Enclosing the natural occupation numbers of CdH₂

CdH₂ is linear, in the order H–Cd–H along z. It has Cd–H = 1.68 Å. Ĥ is the Coulomb Hamiltonian of 4 electrons (18 more are frozen) in 21 orbitals: 3σg² 2σu² of Hartree–Fock (RHF) in def2-TZVP (whose core potential replaces a further 28 electrons, not counted in the labels), and the span of their 19 most occupied MP2 natural virtuals. Its rounded integrals define a finite-basis problem, not the continuum one. Energies are in mEh, with totals counted from E(RHF) = −167.988 Eh. The lowest Fock levels are 3σg −438, 2σu −386, 2πu 193, 4σg 203, 5σg 312 and 3σu 342. Percentages are uncertified weights of vectors in excitations i → a of the RHF determinant (only the largest are listed).

ψ is the lowest of 2419 ¹Ag states (in D₂h), and n₁ ≥ … ≥ n₂₁ are the eigenvalues of its spin-summed one-electron density matrix. Given sharp floors L under its energy and β under the next level, bound them from the energies E and occupations of trial states φ: Ritz vectors in the Hartree–Fock determinant's Krylov spaces. Bounds are rounded outwards. Widths are taken from the printed bounds; other table entries, intermediate steps and diagnostics use unrounded values.

As an exception, sums of occupations come from their rounded bounds. The margin (±) from Weyl's inequality is rounded up.

The second ¹Ag level (75% 3σg → 4σg), rounded down, is β = 315. A verified Cholesky factorization of Ĥ − β plus a rank-one term proves that only ψ lies below it (this step needs the whole matrix, and is not timed below). A converged Temple bound gives L ≈ −55.313. By Eckart, the angle between φ and ψ has sin²θ ≤ (E − L)/(β − L). Half of any orbital's occupation is a probability, sin²α, and no measurement separates two states by more than their angle, so α moves by at most θ. By min–max this holds for each n_k.

Krylov 4 lies 1.7987 above L, so θ ≤ arcsin √(1.7987/370.313) ≈ 0.0698. Its n₃ = 0.0230 has α = 0.1076, so ψ's lies between 2 sin²(0.1076 − θ) and 2 sin²(0.1076 + θ), in [0.002, 0.063]. Its n₂ = 1.9610 has α = 1.4308, so ψ's lies between 2 sin²(1.4308 − θ) and 2 sin²(1.4308 + θ), in [1.913, 1.991]. Weyl's inequality with the trace distance gives only n₃ = 0.0230 ± 0.140, which does not even prove it positive. The last column divides by the uncertified true n₃ = 0.0342.
φ | dimension | ms to find φ | E − L | θ ≤ | true θ (uncertified) | n₂ of φ | of ψ | n₃ of φ | of ψ | width/n₃
RHF | 1 | <0.1 | 55.3 | 0.397 | 0.21 | 2 | [1.701, 2] | 0 | [0, 0.299] | 8.7
Krylov 2 | 2 | 7 | 17.6 | 0.221 | 0.13 | 1.9842 | [1.814, 2] | 0.0057 | [0, 0.146] | 4.3
Krylov 4 | 4 | 12 | 1.80 | 0.0698 | 0.047 | 1.9610 | [1.913, 1.991] | 0.0230 | [0.002, 0.063] | 1.8
Krylov 6 | 6 | 16 | 0.401 | 0.0330 | 0.026 | 1.9563 | [1.934, 1.974] | 0.0296 | [0.015, 0.048] | 0.96
Krylov 8 | 8 | 20 | 0.130 | 0.0188 | 0.016 | 1.9543 | [1.942, 1.965] | 0.0328 | [0.023, 0.043] | 0.58
Krylov 12 | 12 | 28 | 0.00855 | 0.00481 | 0.0033 | 1.9527 | [1.9497, 1.9557] | 0.0345 | [0.0320, 0.0371] | 0.15
Krylov 16 | 16 | 36 | 0.000266 | 0.000848 | 0.00054 | 1.9527 | [1.9522, 1.9533] | 0.0342 | [0.03374, 0.03463] | 0.026

With Krylov 16's θ ≤ 0.000848, the largest occupations are:
occupation | φ's natural orbital | in φ | α | in ψ
n₁ | 100% 3σg | 1.96264 | 1.43369 | [1.96217, 1.96310]
n₂ | 100% 2σu | 1.95273 | 1.41645 | [1.9522, 1.9533]
n₃ | 78% 4σg | 0.03419 | 0.13112 | [0.03374, 0.03463]
n₄ | 62% 4σu | 0.01204 | 0.07765 | [0.01177, 0.01230]
n₅, n₆ | 96% 2πu | 0.00860 | 0.06561 | [0.00837, 0.00882]
n₇ | 56% 3σu | 0.00514 | 0.05072 | [0.00497, 0.00532]
n₈ | 69% 5σg | 0.00482 | 0.04910 | [0.00465, 0.00499]
n₉, n₁₀ | 86% 2πg | 0.00396 | 0.04453 | [0.00381, 0.00412]
n₁₁, n₁₂ | 96% 3πu | 0.00090 | 0.02127 | [0.00083, 0.00098]
n₁₃ | 62% 6σg | 0.00031 | 0.01243 | [0.000268, 0.000353]
n₁₄ | 81% 7σg | 0.00026 | 0.01143 | [0.000224, 0.000302]

The weak occupations, from n₃ on and including those not shown, add up to [0.0824, 0.0869], while 4 less the others gives [0.0836, 0.0857]. Between 0.02 and 1.98, a common rule for choosing active orbitals, lie n₁ to n₃, and provably no others. Lowering L by 0.1 would widen n₃ to [0.026, 0.044], by 1 to [0.012, 0.067] and by 10 to [0, 0.168].

Varying Cd–H, with new orbitals, Krylov 16 gives:
Cd–H | E − L | β − L | θ ≤ | n₂ of φ | of ψ | n₃ of φ | of ψ
1.50 Å | 7.89×10⁻⁵ | 439 | 0.000424 | 1.9621 (2σu) | [1.96186, 1.96233] | 0.0228 (5σg) | [0.02265, 0.02302]
1.68 Å | 0.000266 | 370 | 0.000848 | 1.9527 (2σu) | [1.9522, 1.9533] | 0.0342 (4σg) | [0.03374, 0.03463]
2.00 Å | 0.000980 | 271 | 0.00191 | 1.9218 (2σu) | [1.9203, 1.9233] | 0.0713 (4σg) | [0.0698, 0.0727]
2.30 Å | 0.00721 | 177 | 0.00639 | 1.8574 (2σu) | [1.850, 1.864] | 0.1428 (4σg) | [0.136, 0.150]
2.70 Å | 0.153 | 95 | 0.0402 | 1.6290 (2σu) | [1.564, 1.690] | 0.3719 (4σg) | [0.311, 0.437]

So n₃ rises at each step from 1.50 Å to 2.70 Å.